Proving the ground-state spin of a seven-site cluster with 12 bonds as a hopping varies

The seven sites have one orbital each, and the 12 bonds are 1–2–…–7, 1–6, 1–7, 2–4, 2–6, 2–7 and 4–6. The Hamiltonian is H = −t Σ hᵢⱼ + U Σ nᵢ↑nᵢ↓ + V Σ (nᵢ − 1)(nⱼ − 1), where hᵢⱼ = Σσ (c†ᵢσ cⱼσ + h.c.) hops along a bond. Here t = 1, U = 8 and V = 1.5 on the bonds, so energies are in units of t.

Let H(λ) be this Hamiltonian with the hopping on 2–6 multiplied by λ. E(S) is the finite model's lowest energy with eight electrons and total spin S. Which spin is lowest at each point of 1 ≤ λ ≤ 2?

Lower bounds are rounded down, intervals where the spin is proved are rounded inwards, and those that contain a crossing outwards. Percentages come from the printed intervals.

Values on a grid prove nothing in between, but each E is a minimum of functions linear in λ, and so is concave. It therefore lies above the chord through any two lower bounds, between their points, and below the straight line ⟨H(λ)⟩ of any one trial state, whose slope is that state's hopping energy on the scaled bonds per unit λ. The lower bounds below come from verified Cholesky factorizations (the numbers of multiplets are 490 for S = 0 and 588 for S = 1; 0.6 s in all), and the lines from the lowest state at each point, rounded upwards.

λ | E(0) ≥ | line above E(0) | E(1) ≥ | line above E(1) | other spins ≥
1 | 2.8771 | 3.2046 − 0.3273λ | 2.9412 | 3.3938 − 0.4525λ | 3.5592
1.25 | 2.7858 | 3.2899 − 0.4031λ | 2.7926 | 3.687 − 0.7154λ | 3.4545
1.27 | 2.7777 | 3.2976 − 0.4092λ | 2.7782 | 3.7053 − 0.7299λ | 3.4448
1.5 | 2.6754 | 3.3968 − 0.4808λ | 2.5949 | 3.8767 − 0.8544λ | 3.3168
2 | 2.1786 | 4.5569 − 1.1891λ | 2.1167 | 4.2223 − 1.0527λ | 2.9617

The lines above E(1) from λ = 1.5 and 2 meet at λ ≈ 1.74281, at a height of 2.3876. The nearest rival chord, under E(0), is at 2.4341 there and clears both ends too, so S = 1 on that whole interval. Between λ = 1 and 1.25, the chord under E(1) minus the line 3.2046 − 0.3273λ above E(0) goes from 0.0639 to −0.002875, which gives S = 0 from 1 up to 1.239. Between λ = 1.5 and 1.27, the chord under E(0) minus the line 3.8767 − 0.8544λ above E(1) goes from 0.0803 to −0.013912, which gives S = 1 from 1.5 down to 1.304. The points were chosen one at a time, each near the middle of a long stretch that was still open. Using every interval's chords and the lines from its two ends, they decide this much:

point added | proved | share of the range left open
1 and 2 | S = 0 on (1, 1.12); S = 1 on (1.83, 2) | 71%
1.5 | S = 0 on (1, 1.17); S = 1 on (1.33, 2) | 16%
1.25 | S = 0 on (1, 1.266); S = 1 on (1.276, 2) | 1.0%
1.27 | S = 0 on (1, 1.2707); S = 1 on (1.2722, 2) | 0.15%

The singlet and the triplet cross somewhere in 1.2707 ≤ λ ≤ 1.2722. At λ = 1.27 their lines' slopes are −0.4092 and −0.7299, so raising λ favours the triplet.